The Ising ferromagnet in a field on a three-dimensional net with coordination 2 and 5, from its Lee–Yang zeros

The infinite net has sites A, B and C in each cell (r₁,r₂,r₃). The bonds are A–A(0,0,1), A–B, A–C, A–C(−1,0,−1), B–C(0,−1,0), C–C(1,0,0) and their translates, where a bare letter means cell 0. Relative to all spins up, each bond of unlike spins has weight u = e^(−2βJ) = 3/5, and each down spin z = e^(−2βh) = 2/3. Bound p = lim (ln Z)/N per site.

Bounds, including that on the zeros' angle, are rounded outwards (lower ones down, upper ones up). Gaps come from the printed numbers.

By Lee and Yang all zeros lie at z = e^(iθ), so p is the mean of g(x) = ½ ln(1/9 + (2/3)x) over x = 2 − 2cos θ in [0, 4], and g's derivatives alternate in sign. The cluster expansion p = Σ bₖzᵏ gives cₖ = ⟨cos kθ⟩ = −k bₖ, and then ⟨x⟩ = 2 − 2c₁, ⟨x²⟩ = 6 − 8c₁ + 2c₂, and so on.

A cell has one site of coordination 2 and two sites of coordination 5, six bonds, no triangles and one four-ring. Expanding the density of down spins on Weitz's tree of self-avoiding walks gives, per cell of three sites:
3b₁ = u² + 2u⁵, so c₁ = −537/3125
3b₂ = −(1/2)u⁴ + 2u⁵ − 2u⁷ + 4u⁸ − 5u¹⁰, so c₂ ≈ −0.04779
3b₃ = (1/3)u⁶ − 2u⁷ + 9u⁸ + 2u⁹ − 20u¹⁰ + 12u¹¹ + 11u¹² − 32u¹³ + (62/3)u¹⁵, so c₃ ≈ −0.04536
3b₄ = (15/4)u⁸ + 2u⁹ − 23u¹⁰ + 42u¹¹ + 37u¹² − 158u¹³ + 23u¹⁴ + 186u¹⁵ − 176u¹⁶ − 72u¹⁷ + 240u¹⁸ − (211/2)u²⁰, so c₄ ≈ −0.04638
3b₅ = −(39/5)u¹⁰ + 42u¹¹ + 41u¹² − 252u¹³ + 156u¹⁴ + 536u¹⁵ − 1081u¹⁶ − 338u¹⁷ + 2075u¹⁸ − 758u¹⁹ − 1692u²⁰ + 1980u²¹ + 509u²² − 1816u²³ + (3032/5)u²⁵, so c₅ ≈ −0.02938
3b₆ = 12u¹¹ + (107/6)u¹² − 162u¹³ + 281u¹⁴ + (2078/3)u¹⁵ − (4653/2)u¹⁶ − 196u¹⁷ + 6507u¹⁸ − 6212u¹⁹ − 8156u²⁰ + (56164/3)u²¹ + 1066u²² − 24356u²³ + (75491/6)u²⁴ + 15264u²⁵ − 20160u²⁶ − 3764u²⁷ + 13948u²⁸ − (11279/3)u³⁰, so c₆ ≈ −0.03230
The next cₖ are about −0.0241, −0.0227, −0.0198, −0.0174.

For k = 0, 1, …, the moments mₖ = ⟨xᵏ⟩ begin 1, 7324/3125, then about 7.27914, 24.6724, 87.2028, 315.917. The means of (4 − x)xᵏ begin 5176/3125, then about 2.09558, 4.44413, 11.4869, 32.8946. These means, and the rules and series below, use the unrounded cₖ.

A Gauss, Radau or Lobatto rule replaces the spectrum by a few weighted nodes with the same moments up to order K, fixing none, one or both ends of x's range as nodes. The others are the roots of a polynomial that is orthogonal under the weight which vanishes at those ends. The rule integrates a Hermite interpolant of g, whose remainder has one sign, so rules with a node at 0 give lower bounds and the others upper bounds.
K = 1: Lobatto gives 0.4141 g(0) + 0.5859 g(4) ≈ −0.455 + 0.299, so p ≥ −0.156.
   Gauss gives g(2.344), so p ≤ 0.258.
K = 2: Radau gives 0.2454 g(0) + 0.7546 g(3.106) ≈ −0.270 + 0.294, so p ≥ 0.024.
   Radau gives 0.6056 g(1.265) + 0.39435 g(4) ≈ −0.0141 + 0.2014, so p ≤ 0.188.
K = 3: Lobatto gives 0.16704 g(0) + 0.52581 g(2.121) + 0.30715 g(4) ≈ −0.184 + 0.111 + 0.157, so p ≥ 0.084.
   Gauss, from the roots of x² − 4.2616x + 2.7086, gives 0.4213 g(0.7774) + 0.5787 g(3.484) ≈ −0.0975 + 0.2574, so p ≤ 0.160.
K = 4: Radau, from the roots of x² − 5.1218x + 5.3804, gives 0.12186 g(0) + 0.39537 g(1.476) + 0.48277 g(3.646) ≈ −0.134 + 0.018 + 0.225, so p ≥ 0.109.
   Radau, from the roots of x² − 3.2710x + 1.4553, gives 0.3188 g(0.5312) + 0.4368 g(2.740) + 0.2444 g(4) ≈ −0.1220 + 0.1445 + 0.1248, so p ≤ 0.148.

Gaps are relative to the last row's midpoint, p ≈ 0.134, and K = 9 is skipped.
K | p ≥ | p ≤ | gap/p
5 | 0.120 | 0.142 | 16%
6 | 0.126 | 0.138 | 9.0%
7 | 0.1296 | 0.1361 | 4.9%
8 | 0.1313 | 0.1351 | 2.8%
10 | 0.1328 | 0.1342 | 1.0%
These rules and 10 exact moments took 3 s. Up to K = 1 the lower rules don't beat the trivial p ≥ 0. The cluster expansion begins with about 0.11456 + 0.010620 + 0.0044797 + 0.0022902 ≈ 0.1319. Over a range of z, until the bounds grow wide, K = 8 gives:
z | p ≥ | p ≤
1/10 | 0.017439 | 0.017440
1/4 | 0.044741 | 0.044743
1/2 | 0.09463 | 0.09496
2/3 | 0.1313 | 0.1351
3/4 | 0.1494 | 0.1592

The magnetization is M = ⟨(5/9)/(1/9 + (2/3)x)⟩. That function's derivatives have the opposite signs, so the K = 10 rules swap sides and give 0.653 ≤ M ≤ 0.680. The lowest node of the upper rule for p, x = 0.142, proves that zeros come within 0.380 radians of z = 1.